An electron in a layer with an electric field, a magnetic field and a Robin wall: local-energy bounds

In effective atomic units, H = −½ d²/dz² + 20z + 2z² acts in the 1D continuum region 0 < z < 1, with ψ = 0 at z = 0 and ∂ψ/∂z = 0.25ψ at z = 1. The electric force is 20, towards the left wall. A magnetic field B = 2 lies in the plane of the walls, and the momentum along them centres its parabola at z = 0. Bound E, the lowest level, from both sides.

Bounds, including intermediate ones, are rounded outwards (lower ones down, upper ones up). Gaps and shortfalls come from the printed numbers.

Since 20z + 2z² ≥ 0, and the lowest level without it is at least 0.9705, E ≥ 0.9705.

Put z = x and write ψ = f(x). On 0 < x < 1,
  Hf = [−f″ + (40x + 4x²)f]/2.
The boundary conditions are f(0) = 0 and f′(1) = (1/4)f(1). If f > 0 inside, E lies between the extremes of the local energy e = Hf/f (Barta). For e to stay finite, f needs f″(0) = 0.

For f = a₀ + a₁x + a₂x² + a₃x³ that means a₀ = 0, a₂ = 0 and a₀ − 3a₁ − 7a₂ − 11a₃ = 0, so f = 11x − 3x³ = x(11 − 3x²). Then e = (9 + 220x + 22x² − 60x³ − 6x⁴)/(11 − 3x²), which is least at x = 0 and greatest at x = 1, so 9/11 ≤ E ≤ 23.125.

Degree 8 allows:
  f = x(38 − 175x² + 150x³ + 188x⁴ − 374x⁵ + 224x⁶ − 47x⁷) = 38x − 175x³ + 150x⁴ + 188x⁵ − 374x⁶ + 224x⁷ − 47x⁸,
  f′ = 38 − 525x² + 600x³ + 940x⁴ − 2244x⁵ + 1568x⁶ − 376x⁷,
  f″ = −1050x + 1800x² + 3760x³ − 11220x⁴ + 9408x⁵ − 2632x⁶,
  2·Hf = 1050x − 280x² − 3608x³ + 4220x⁴ − 4108x⁵ + 10752x⁶ − 14208x⁷ + 7464x⁸ − 984x⁹ − 188x¹⁰,
  e = (525 − 140x − 1804x² + 2110x³ − 2054x⁴ + 5376x⁵ − 7104x⁶ + 3732x⁷ − 492x⁸ − 94x⁹)/(38 − 175x² + 150x³ + 188x⁴ − 374x⁵ + 224x⁶ − 47x⁷).
Expand both polynomials in x^j(1 − x)^(9 − j):
j | numerator | denominator | ratio
0 | 525 | 38 | 13.816
1 | 4585 | 342 | 13.406
2 | 15976 | 1193 | 13.391
3 | 29662 | 2117 | 14.011
4 | 31032 | 2201 | 14.099
5 | 19966 | 1479 | 13.500
6 | 9180 | 675 | 13.600
7 | 2882 | 204 | 14.127
8 | 531 | 39 | 13.615
9 | 55 | 4 | 13.750
The denominators are positive, so f has no other zero and e is a weighted mean of the ratios. Rows 2 and 7, rounded outwards, prove 13.391 ≤ E ≤ 14.128. Subdivision sharpens that to 13.563 ≤ E ≤ 13.816, with e least near x = 0.16.

The next level is Δ ≈ 9.71 higher. Polynomials fitted to flatten e about a numerical solution's energy, checked exactly, give:
degree | lower | upper | gap/Δ | seconds
5 | 12.1 | 15.3 | 0.33 | 0.009
7 | 13.42 | 14.00 | 0.060 | 0.01
9 | 13.712 | 13.742 | 0.0031 | 0.01
11 | 13.72644 | 13.72701 | 5.9e-5 | 0.02
14 | 13.7267222 | 13.7267243 | 2.2e-7 | 0.02

At E ≈ 13.73 the eigenfunction's series begins x − 4.58x³ + 3.33x⁴ + 6.48x⁵, and f/38 begins x − 4.61x³ + 3.95x⁴ + 4.95x⁵. The printed f of degree 8 has ⟨z⟩ ≈ 0.4789, against 0.4768 for the eigenfunction (both uncertified). Its bounds are 0.026 Δ apart, while its mean energy is only 3.4e-5 Δ above E (from unrounded values). The comparison bound falls short of the best upper bound by 1.3 Δ (potential's minimum).

The lowest level of H + gz is concave in g, with slope ⟨z⟩. Local-energy bounds put it above 13.774359 at g = 0.1, above 13.678996 at g = −0.1 and below 13.726724 at g = 0. The two chords give 0.47635 ≤ ⟨z⟩ ≤ 0.47728.